The spectral gap from a supersymmetric partner

(a) On the line let W = 3x³/2 − 3x² + x/2 and H₋ = −d²/dx² + W² − W′. Bound the gap Δ above its ground state.
(b) As in (a), with W = 3x³/2 − 3x² + x.
(c) As in (a), with W = 3x³/2 − 3x² + 3x.

Bounds are rounded outwards (lower ones down, upper ones up). Percentages come from the rounded numbers as printed.

(a) With Q = d/dx + W, H₋ = Q†Q annihilates the normalizable exp(−∫W). QQ† has the same spectrum without that zero, so Δ is the lowest level of H = QQ† = −d²/dx² + V, with V = W² + W′. Here V = 9x⁶/4 − 9x⁵ + 21x⁴/2 − 3x³ + 19x²/4 − 6x + 1/2.

The Bakry–Émery bound Δ ≥ inf 2W′ says nothing, as 2W′ = 9x² − 12x + 1 gets down to about −3.0.

For real w(x), integrating ‖ψ′ + wψ‖² by parts gives H = A†A + U, with A = d/dx + w and U = V + w′ − w². As A†A ≥ 0, Δ ≥ inf U, and a number lies under U if the difference can be written with no negative term.

With w = bx + a, U = 9x⁶/4 − 9x⁵ + 21x⁴/2 − 3x³ + (19/4 − b²)x² − (2ab + 6)x − a² + b + 1/2, and inf U is largest near a = −1.28 and b = 2.03. For w = 21x/10 − 7/5,
  w′ = 21/10 and w² = 441x²/100 − 147x/25 + 49/25
  U = 9x⁶/4 − 9x⁵ + 21x⁴/2 − 3x³ + 17x²/50 − 3x/25 + 16/25
  U − 3/5 = (9/100)(x − 2/3)² + (9/4)x²(x² − 2x + 1/3)² ≥ 0
so Δ ≥ 3/5 = 0.6.

No orthogonality is needed for an upper bound on the partner. Take ψ = φ = e^(−5(x − 3/5)²/4), so that ψ′/φ = 3/2 − 5x/2. Averaging over the normalized φ², x is Gaussian with mean 3/5 and variance 1/5, so ⟨x⟩ = 3/5, ⟨x²⟩ = 14/25, ⟨x³⟩ = 72/125, ⟨x⁴⟩ = 426/625, ⟨x⁵⟩ = 2718/3125 and ⟨x⁶⟩ = 18804/15625. Then
  kinetic = ⟨25x²/4 − 15x/2 + 9/4⟩ = 7/2 − 9/2 + 9/4 = 5/4
  potential = ⟨9x⁶/4 − 9x⁵ + 21x⁴/2 − 3x³ + 19x²/4 − 6x + 1/2⟩ = 42309/15625 − 24462/3125 + 4473/625 − 216/125 + 133/50 − 18/5 + 1/2 = −2051/15625
and Δ ≤ 5/4 − 2051/15625 = 69921/62500 < 1.12.

So 0.60 ≤ Δ ≤ 1.12, a gap of 48% of Δ itself. Numerically (uncertified) Δ ≈ 1.094. On the same scale the lower bound misses it by 45%, and the upper by 2.4%.

(b) Here V = 9x⁶/4 − 9x⁵ + 12x⁴ − 6x³ + 11x²/2 − 6x + 1.

The Bakry–Émery bound Δ ≥ inf 2W′ says nothing, as 2W′ = 9x² − 12x + 2 gets down to about −2.0.

With w = bx + a, U = 9x⁶/4 − 9x⁵ + 12x⁴ − 6x³ + (11/2 − b²)x² − (2ab + 6)x − a² + b + 1, and inf U is largest near a = −1.41 and b = 2.12. For w = 21x/10 − 7/5,
  w′ = 21/10 and w² = 441x²/100 − 147x/25 + 49/25
  U = 9x⁶/4 − 9x⁵ + 12x⁴ − 6x³ + 109x²/100 − 3x/25 + 57/50
  U − 11/10 = (9/100)(x − 2/3)² + (9/4)x²(x² − 2x + 2/3)² ≥ 0
so Δ ≥ 11/10 = 1.1.

Take ψ = φ = e^(−5(x − 2/3)²/4), so that ψ′/φ = 5/3 − 5x/2. Averaging over the normalized φ², x is Gaussian with mean 2/3 and variance 1/5, so ⟨x⟩ = 2/3, ⟨x²⟩ = 29/45, ⟨x³⟩ = 94/135, ⟨x⁴⟩ = 1723/2025, ⟨x⁵⟩ = 1366/1215 and ⟨x⁶⟩ = 29167/18225. Then
  kinetic = ⟨25x²/4 − 25x/3 + 25/9⟩ = 145/36 − 50/9 + 25/9 = 5/4
  potential = ⟨9x⁶/4 − 9x⁵ + 12x⁴ − 6x³ + 11x²/2 − 6x + 1⟩ = 29167/8100 − 1366/135 + 6892/675 − 188/45 + 319/90 − 4 + 1 = 481/8100
and Δ ≤ 5/4 + 481/8100 = 5303/4050 < 1.310.

So 1.100 ≤ Δ ≤ 1.310, a gap of 16% of Δ itself. Numerically (uncertified) Δ ≈ 1.2889. On the same scale the lower bound misses it by 15%, and the upper by 1.6%.

(c) Here V = 9x⁶/4 − 9x⁵ + 18x⁴ − 18x³ + 27x²/2 − 6x + 3.

As H = H₋ + 2W′ and
  2W′ − 2 = 9x² − 12x + 4 = 9(x − 2/3)² ≥ 0
the Bakry–Émery bound is Δ ≥ 2.

With w = ax², U = 9x⁶/4 − 9x⁵ + (18 − a²)x⁴ − 18x³ + 27x²/2 + (2a − 6)x + 3, and inf U is largest near a = 1.66. For w = 3x²/2,
  w′ = 3x and w² = 9x⁴/4
  U = 9x⁶/4 − 9x⁵ + 63x⁴/4 − 18x³ + 27x²/2 − 3x + 3
  U − 8/3 = (x − 1/6)²[(9/4)x²(x − 11/6)² + (43/8)(x − 323/258)² + 289/2752] + (1/8)(x + 125/144)² + 367/165888 ≥ 0
so Δ ≥ 8/3 > 2.666.

With w = bx + a, U = 9x⁶/4 − 9x⁵ + 18x⁴ − 18x³ + (27/2 − b²)x² − (2ab + 6)x − a² + b + 3, and inf U is largest near a = −1.10 and b = 2.50. For w = 31x/12 − 7/6,
  w′ = 31/12 and w² = 961x²/144 − 217x/36 + 49/36
  U = 9x⁶/4 − 9x⁵ + 18x⁴ − 18x³ + 983x²/144 + x/36 + 38/9
  U − 21/5 = (x − 1)²[(9/4)(x² − x)² + 9x²/2 + 1/84] + (65/1008)(x + 2/5)² ≥ 0
so Δ ≥ 21/5 = 4.2.

Take ψ = φ = e^(−3(x − 1/2)²/2), so that ψ′/φ = 3/2 − 3x. Averaging over the normalized φ², x is Gaussian with mean 1/2 and variance 1/6, so ⟨x⟩ = 1/2, ⟨x²⟩ = 5/12, ⟨x³⟩ = 3/8, ⟨x⁴⟩ = 19/48, ⟨x⁵⟩ = 43/96 and ⟨x⁶⟩ = 319/576. Then
  kinetic = ⟨9x² − 9x + 9/4⟩ = 15/4 − 9/2 + 9/4 = 3/2
  potential = ⟨9x⁶/4 − 9x⁵ + 18x⁴ − 18x³ + 27x²/2 − 6x + 3⟩ = 319/256 − 129/32 + 57/8 − 27/4 + 45/8 − 3 + 3 = 823/256
and Δ ≤ 3/2 + 823/256 = 1207/256 < 4.715.

So 4.200 ≤ Δ ≤ 4.715, a gap of 11% of Δ itself. Numerically (uncertified) Δ ≈ 4.6649. On the same scale the lower bounds 2.000, 2.666 and 4.200 miss it by 57%, 43% and 10%, and the upper by 1.1%.